Order of two Bloch levels at Γ in a face-centred cubic lattice with space group Fm3̄c

A particle in the infinite continuum has H = −∇² + V, with

V = C₁ − 4 C₂ − C₃
C₁ = cos(2x + 2y) + cos(2x − 2y) + cyclic
C₂ = cos 2x cos 2y cos 2z
C₃ = cos 5x cos 3y cos z − cos 5x cos y cos 3z + cyclic

Lengths are in units of a/2π and energies of (2πħ/a)²/2m, for a cube of side a. Reciprocal vectors G = (h, j, l) have integer entries that are all even or all odd, and |G|² = h² + j² + l².

At Bloch vector k = (0, 0, 0), sector A is odd under (x, y, z) → (−y, −x + π, z), (−x, y, z) and (−z, y + π, −x). Sector B is even under (x, −y, z), and odd under (−z, y + π, −x) and (y + π, x, z). Bound their lowest levels, E_A and E_B, and Δ = E_B − E_A. “+ cyclic” adds the two images, under x → y → z → x, of all the terms before it in its sum.

Bounds are rounded outwards (lower ones down, upper ones up). Percentages and bounds on Δ come from the printed numbers.

Term by term V ≥ −(1×6 + 4×1 + 1×6) = −16, and subdividing the cell proves V ≥ v = −6.01.

Sector A has symmetrized waves of kinetic energy 3, 11, 19, …, of which nine are needed.

function | kinetic energy t | mean square
f₁ = sin x sin y sin z | 3 | 1/8
f₂ = sin 3x sin y sin z + cyclic | 11 | 3/8
f₃ = sin 3x sin 3y sin z + cyclic | 19 | 3/8
f₄ = sin 5x sin y sin z + cyclic | 27 | 3/8
f₅ = sin 3x sin 3y sin 3z | 27 | 1/8
f₆ = sin 5x sin 3y sin z + sin 5x sin y sin 3z + cyclic | 35 | 3/4
f₇ = sin 5x sin 3y sin 3z + cyclic | 43 | 3/8
f₈ = sin 6x sin 4y sin 2z − sin 6x sin 2y sin 4z + cyclic | 56 | 3/4
f₉ = sin 8x sin 4y sin 2z − sin 8x sin 2y sin 4z + cyclic | 84 | 3/4

C₁f₁ = (3/2) f₁ − f₂ + (1/2) f₃
C₂f₁ = −(1/8) f₁ + (1/8) f₂ − (1/8) f₃ + (1/8) f₅
C₃f₁ = (1/8) f₈
Vf₁ = 2 f₁ − 1.5 f₂ + f₃ − 0.5 f₅ − 0.125 f₈
C₁f₂ = −3 f₁ + (3/2) f₂ − f₃ − f₄ + (3/2) f₅ + (1/2) f₆
C₂f₂ = (3/8) f₁ − (1/4) f₂ + (1/8) f₃ + (1/8) f₄ − (1/8) f₆ + (1/8) f₇
C₃f₂ = (3/8) f₈ + (1/8) f₉
Vf₂ = −4.5 f₁ + 2.5 f₂ − 1.5 f₃ − 1.5 f₄ + 1.5 f₅ + f₆ − 0.5 f₇ − 0.375 f₈ − 0.125 f₉

So f₁ has energy θ = 3 + 2 = 5, and squared couplings (after normalization) w₂ = 1.5²×3 = 6.75, w₃ = 1²×3 = 3, w₅ = 0.5² = 0.25 and w₈ = 0.125²×6 = 0.09375. Orthogonal to f₁ and f₂, H ≥ t + v ≥ 19 − 6.01 = 12.99. So E = 4.06 is a lower bound if the Schur complement of H − E on f₁ and f₂ is nonnegative. Each other function lowers that by at most the product of its couplings over t + v − E, which leaves 1/8 × [[a, b], [b, c]], with
a = 0.94 − 3/8.93 − 0.25/16.93 − 0.09375/45.93 ≥ 0.587
c = 28.32 − 6.75/8.93 − 9/16.93 − 6/24.93 − 0.75/32.93 − 0.84375/45.93 − 0.09375/73.93 ≥ 26.749
|b| = |−4.5 + 4.5/8.93 + 0.75/16.93 − 0.28125/45.93| ≤ 3.958
As a > 0 and ac ≥ b², E_A ≥ 4.06. From above, f₁ + u f₂ has energy (5 − 9 u + 40.5 u²)/(1 + 3 u²), and u = 0.16 gives E_A ≤ 4.27.

Sector B starts at t = 3, 11, 19, …, of which 14 are needed.

function | t | mean square
g₁ = cos x cos y cos z | 3 | 1/8
g₂ = cos 3x cos y cos z + cyclic | 11 | 3/8
g₃ = cos 3x cos 3y cos z + cyclic | 19 | 3/8
g₄ = cos 4x cos 2y − cos 4x cos 2z + cyclic | 20 | 3/2
g₅ = cos 5x cos y cos z + cyclic | 27 | 3/8
g₆ = cos 3x cos 3y cos 3z | 27 | 1/8
g₇ = cos 5x cos 3y cos z + cos 5x cos y cos 3z + cyclic | 35 | 3/4
g₈ = cos 6x cos 2y − cos 6x cos 2z + cyclic | 40 | 3/2
g₉ = cos 5x cos 3y cos 3z + cyclic | 43 | 3/8
g₁₀ = cos 6x cos 4y − cos 6x cos 4z + cyclic | 52 | 3/2
g₁₁ = cos 6x cos 4y cos 2z − cos 6x cos 2y cos 4z + cyclic | 56 | 3/4
g₁₂ = cos 8x cos 2y − cos 8x cos 2z + cyclic | 68 | 3/2
g₁₃ = cos 8x cos 4y − cos 8x cos 4z + cyclic | 80 | 3/2
g₁₄ = cos 8x cos 4y cos 2z − cos 8x cos 2y cos 4z + cyclic | 84 | 3/4

C₁g₁ = (3/2) g₁ + g₂ + (1/2) g₃
C₂g₁ = (1/8) g₁ + (1/8) g₂ + (1/8) g₃ + (1/8) g₆
C₃g₁ = (1/8) g₄ + (1/8) g₈ + (1/8) g₁₀ + (1/8) g₁₁
Vg₁ = g₁ + 0.5 g₂ − 0.125 g₄ − 0.5 g₆ − 0.125 g₈ − 0.125 g₁₀ − 0.125 g₁₁
C₁g₂ = 3 g₁ + (3/2) g₂ + g₃ + g₅ + (3/2) g₆ + (1/2) g₇
C₂g₂ = (3/8) g₁ + (1/4) g₂ + (1/8) g₃ + (1/8) g₅ + (1/8) g₇ + (1/8) g₉
C₃g₂ = −(1/4) g₄ − (1/8) g₈ − (1/8) g₁₀ − (1/8) g₁₁ + (1/8) g₁₂ + (1/8) g₁₃ + (1/8) g₁₄
Vg₂ = 1.5 g₁ + 0.5 g₂ + 0.5 g₃ + 0.25 g₄ + 0.5 g₅ + 1.5 g₆ + 0.125 g₈ − 0.5 g₉ + 0.125 g₁₀ + 0.125 g₁₁ − 0.125 g₁₂ − 0.125 g₁₃ − 0.125 g₁₄

Here θ = 3 + 1 = 4, and w₂ = 0.5²×3 = 0.75, w₄ = 0.125²×12 = 0.1875, w₆ = 0.5² = 0.25, w₈ = 0.125²×12 = 0.1875, w₁₀ = 0.125²×12 = 0.1875 and w₁₁ = 0.125²×6 = 0.09375. Keeping g₁ and g₂, with E = 3.841 below 19 − 6.01:
a = 0.159 − 0.1875/10.149 − 0.25/17.149 − 0.1875/30.149 − 0.1875/42.149 − 0.09375/46.149 ≥ 0.1132
c = 22.977 − 0.75/9.149 − 0.75/10.149 − 3/17.149 − 0.1875/30.149 − 0.75/33.149 − 0.1875/42.149 − 0.09375/46.149 − 0.1875/58.149 − 0.1875/70.149 − 0.09375/74.149 ≥ 22.6037
|b| = |1.5 + 0.375/10.149 + 0.75/17.149 + 0.1875/30.149 + 0.1875/42.149 + 0.09375/46.149| ≤ 1.5934
As a > 0 and ac ≥ b², E_B ≥ 3.841. From above, g₁ + u g₂ has energy (4 + 3 u + 34.5 u²)/(1 + 3 u²), and u = −0.066 gives E_B ≤ 3.902.

So far −0.429 ≤ Δ ≤ −0.158, which already puts B lower. Now let P project on a sector's n functions of least kinetic energy, listed above or not. Ritz's upper bound ignores the rest. Schur's lower bound keeps the couplings to them, but lowers V to −6.01 among them. Aronszajn's lowers W = V + 6.01 ≥ 0 to WP(PWP)⁻¹PW, and also bounds the second level, which Temple's inequality needs.

sector | n | Ritz (upper) | Schur | Aronszajn | Temple | (upper − best lower)/splitting | time
A | 1 | 5.00 | 2.24 | 2.69 | 1.15 | 821% | 4 ms
A | 3 | 4.167 | 4.129 | 4.131 | 4.077 | 13% | 3 ms
A | 7 | 4.1416 | 4.1373 | 4.1373 | 4.1210 | 1.5% | 4 ms
A | 17 | 4.1377764 | 4.1377685 | 4.1377685 | 4.1376990 | 0.0028% | 4 ms
A | 38 | 4.13776906 | 4.13776896 | 4.13776896 | 4.13776749 | 3.6×10⁻⁵% | 5 ms
B | 1 | 4.00 | 3.46 | 3.49 | 2.93 | 181% | 3 ms
B | 3 | 3.902 | 3.842 | 3.843 | 3.751 | 21% | 3 ms
B | 7 | 3.869 | 3.854 | 3.854 | 3.800 | 5.3% | 4 ms
B | 16 | 3.85667 | 3.85656 | 3.85656 | 3.85570 | 0.039% | 4 ms
B | 36 | 3.8565700 | 3.8565687 | 3.8565687 | 3.8565503 | 0.00046% | 6 ms

Hence −0.28120036 ≤ Δ ≤ −0.28119896, and B is lower. Among all the levels at this k (uncertified), E_A is band 14 and E_B is band 13.

First-order perturbation theory gives Δ = −1. Second order gives 5 − 6.75/8 − 3/16 − 0.25/24 − 0.09375/53 ≈ 3.957 for A, which is provably too low, by about 64% of |Δ|. For B it gives 4 − 0.75/8 − 0.1875/17 − 0.25/24 − 0.1875/37 − 0.1875/49 − 0.09375/53 ≈ 3.874, which is provably too high, by about 6.2% of |Δ|.

Against E_A ≈ 4.137769, at n = 7 the Ritz value, 4.141557, is 0.003788 too high and the Schur bound, 4.137345, is 0.000424 too low. The omitted part of the state has mean kinetic energy 56 and mean potential −0.9 (uncertified), where the bound assumes −6.01. Giving every omitted function the least of their kinetic energies, 51, makes the Schur bound 4.136840, which multiplies its error by 2.2. Using the floor −16 instead makes the Schur bound 4.136163, which multiplies its error by 3.8.